Beyond T2 with three-electron density matrices: H₂GeAlH, (6e, 7o)

The model geometry is Cs, with these bond lengths in Å: Al–Ge 2.32; Al–H1 1.59; Ge–H2, Ge–H3 1.72. Angles: H2–Ge–Al 53°, H1–Al–Ge 157°. Dihedral: H2–Ge–Al–H1 −50°. H is the Coulomb Hamiltonian of 6 electrons in the 7 natural orbitals of a ¹A′ CASSCF/cc-pVDZ solution, with 21 inner orbitals (15 a′, 6 a″) kept full. This finite model is defined by its integrals in double precision, and its lower bounds say nothing about the continuum.

Orbitals (Cs labels; main atomic weights; outer means beyond the valence shells):
1 (a′): mixed; Ge 4s 37%, Al 3p 19%, H1 1s 18%
2 (a′): σ(Al–H1); H1 1s 37%, Ge 4s 22%, Ge 4p 14%
3 (a′): mixed; Ge 4p 48%, Al 3p 26%
4 (a′): mixed; Ge 4p 47%, Al 3s 23%
5 (a′): σ*(Al–H1); H1 1s 26%, Al 3p 26%, Ge 4p 22%
6 (a′), 7 (a″): partly outer

The determinant Φ with occupations |2220000⟩ lies at −2318.9369 hartree. E is H's lowest singlet eigenvalue, in millihartree (mEh) from there, and −E will be called the correlation energy. How much of the gap that the two-electron conditions leave do the four three-electron conditions close, and which of them matter?

Energy bounds are rounded outwards (lower ones down, upper ones up). The gaps and percentages that follow come from the printed numbers.

⟨H⟩ is linear in the one- and two-electron density matrices (the moments), so its minimum under conditions that every state obeys is a lower bound, here certified in interval arithmetic. The minimizing moments are called the optimum. With annihilators a, occupations n = a†a and their total N, ⟨B†B⟩ ≥ 0 for any linear combination B of monomials aa (D), a†a† (Q) or a†a (G). For aaa (T1) or a†aa (T2), the three-electron terms cancel in ⟨B†B + BB†⟩ ≥ 0. The moments are spin-invariant, and obey the sum rules ⟨X(N − 6)⟩ = ⟨XS_z⟩ = 0 for X = 1 or a†a.

Full CI (280 ¹A′ functions) gives a state Ψ with the leading weights |2220000⟩ 0.939, |2202000⟩ 0.027, |2200002⟩ 0.0047, |1120110⟩ 0.0046, |2020200⟩ 0.0031, |1211100⟩ 0.0029. Ψ proves E ≤ −46.8822 and is numerically exact, so a lower bound's gap to that is its own slack. With two-electron moments alone:
conditions | E ≥ | gap | gap over −E | seconds
DQG | −50.91 | 4.0278 | 8.6% | 0.2
DQG+T1 | −48.004 | 1.1218 | 2.4% | 0.3
DQG+T1+T2 | −46.9464 | 0.0642 | 0.14% | 2.4

T1 and T2 each ask only that a sum of two squares be positive. With three-electron moments as further unknowns, each square can be held positive alone: ⟨B†B⟩ ≥ 0 for B of type aaa (D3) and a†a†a† (Q3), which add up to T1, and a†aa (E3) and a†a†a (F3), which add up to T2. The sum rules, now also with X = a†a†aa, tie the 20 electron triples to the 15 pairs. The unknowns grow from 437 to 4,359, and the new conditions are matrices of these sizes, by spatial symmetry.
operators | a′ | a″
D3, Q3, spin 1/2 | 76 | 36
D3, Q3, spin 3/2 | 20 | 15
E3, F3, spin 1/2 | 234 | 109
E3, F3, spin 3/2 | 96 | 51

Each line below adds some of them to DQG+T1+T2. An eigenvalue is the least value of a condition's mean square over B with coefficients of norm 1, and the last column has those below −10⁻⁵ of the conditions left out, at the optimum found. That optimum is uncertified. Its three-electron moments do not enter ⟨H⟩ and need not be unique, so one violated inequality can sometimes be mended at no cost, even where the whole condition cannot.
added | E ≥ | gap over −E | share of the DQG+T1+T2 gap closed | seconds | eigenvalues
D3 and Q3 | −46.9453 | 0.13% | 1.7% | 51 | E3 −0.00075, F3 −0.00076
E3 | −46.8920 | 0.021% | 85% | 77 | Q3 −0.00009, F3 −0.00014
F3 | −46.9093 | 0.058% | 58% | 78 | D3 −0.00046, E3 −0.00070
E3 and F3 | −46.8843 | 0.0045% | 97% | 84 | –
all four | −46.8842 | 0.0043% | 97% | 95 | –

With D3 and Q3, the optimum violates F3, for example on orbitals 1, 3 [mixed] and 7 [partly outer]. Take B₁ = n₃↑a†₇↑, B₂ = a†₃↑a†₃↓a₇↓ and B₃ = a†₁↑a†₁↓a₇↓.
rounded mean of | Ψ | optimum
B₁†B₁ = n₃↑(1−n₇↑) = n₃↑ − n₃↑n₇↑ | 0.96112 | 0.96101
B₂†B₂ = (1−n₃↑)(1−n₃↓)n₇↓ | 0.00487 | 0.00489
B₃†B₃ = (1−n₁↑)(1−n₁↓)n₇↓ | 0.00004 | 0.00007
B₁†B₂ = −a†₃↑a₇↑a₃↑a†₃↑a†₃↓a₇↓ = −a†₃↑a†₃↓a₇↓a₇↑ | 0.06812 | 0.06828
B₁†B₃ = −n₃↑a†₁↑a†₁↓a₇↓a₇↑ | 0.00189 | 0.00181
B₂†B₃ = n₇↓a†₁↑a†₁↓a₃↓a₃↑ | 0.00014 | −0.00001
For B = B₁ − 13B₂ − 12B₃, the last column gives ⟨B†B⟩ = 0.96101 + 169×0.00489 + 144×0.00007 − 26×0.06828 − 24×0.00181 − 312×0.00001 = −0.02434, against 0.01711 in Ψ. T2 lets this pass, because the optimum's ⟨BB†⟩ is about 305, which makes up for it. Imposing this 3×3 block alone gains next to nothing.

With F3, the optimum violates E3, for example on orbitals 5 [σ*(Al–H1)] and 6, 7 [partly outer]. Take B₁ = a†₇↑a₆↑a₅↑ and B₂ = a†₅↓a₇↓a₆↑.
rounded mean of | Ψ | optimum
B₁†B₁ = n₅↑n₆↑(1−n₇↑) = n₅↑n₆↑ − n₅↑n₆↑n₇↑ | 0.00018 | 0.00020
B₂†B₂ = (1−n₅↓)n₆↑n₇↓ | 0.00001 | 0.00002
B₁†B₂ = −n₆↑a†₅↑a†₅↓a₇↓a₇↑ | 0.00000 | −0.00022
In the last column the cross term's size exceeds the Cauchy–Schwarz limit √(0.00020×0.00002) = 0.00006. For B = B₁ + B₂, ⟨B†B⟩ = 0.00020 + 0.00002 − 2×0.00022 = −0.00022, against 0.00019 in Ψ. T2 lets this pass, because the optimum's ⟨BB†⟩ is about 0.015, which makes up for it. Imposing this 2×2 block alone gains next to nothing.

The optima can be compared with Ψ. In this selection, n with no arrow counts both spins, and S is an orbital's spin.
rounded mean of | Ψ | all four | DQG+T1+T2 | DQG
n₁ | 1.978 | 1.978 | 1.978 | 1.975
n₂ | 1.974 | 1.974 | 1.974 | 1.972
n₃ | 1.923 | 1.923 | 1.923 | 1.916
n₄ | 0.071 | 0.071 | 0.072 | 0.075
n₅ | 0.028 | 0.028 | 0.028 | 0.032
n₆ | 0.013 | 0.013 | 0.013 | 0.016
n₇ | 0.012 | 0.012 | 0.012 | 0.015
a†₄↑a†₄↓a₃↓a₃↑ | −0.161 | −0.161 | −0.161 | −0.168
a†₇↑a†₇↓a₃↓a₃↑ | −0.068 | −0.068 | −0.068 | −0.075
a†₅↑a†₅↓a₂↓a₂↑ | −0.056 | −0.056 | −0.056 | −0.063
S₁·S₂ | −0.006 | −0.006 | −0.006 | −0.004
S₅·S₆ | −0.004 | −0.004 | −0.004 | −0.004

So −46.8842 ≤ E ≤ −46.8822. The three-electron conditions divide the gap by about 0.0642/0.0020 = 32, for 40 times the run time.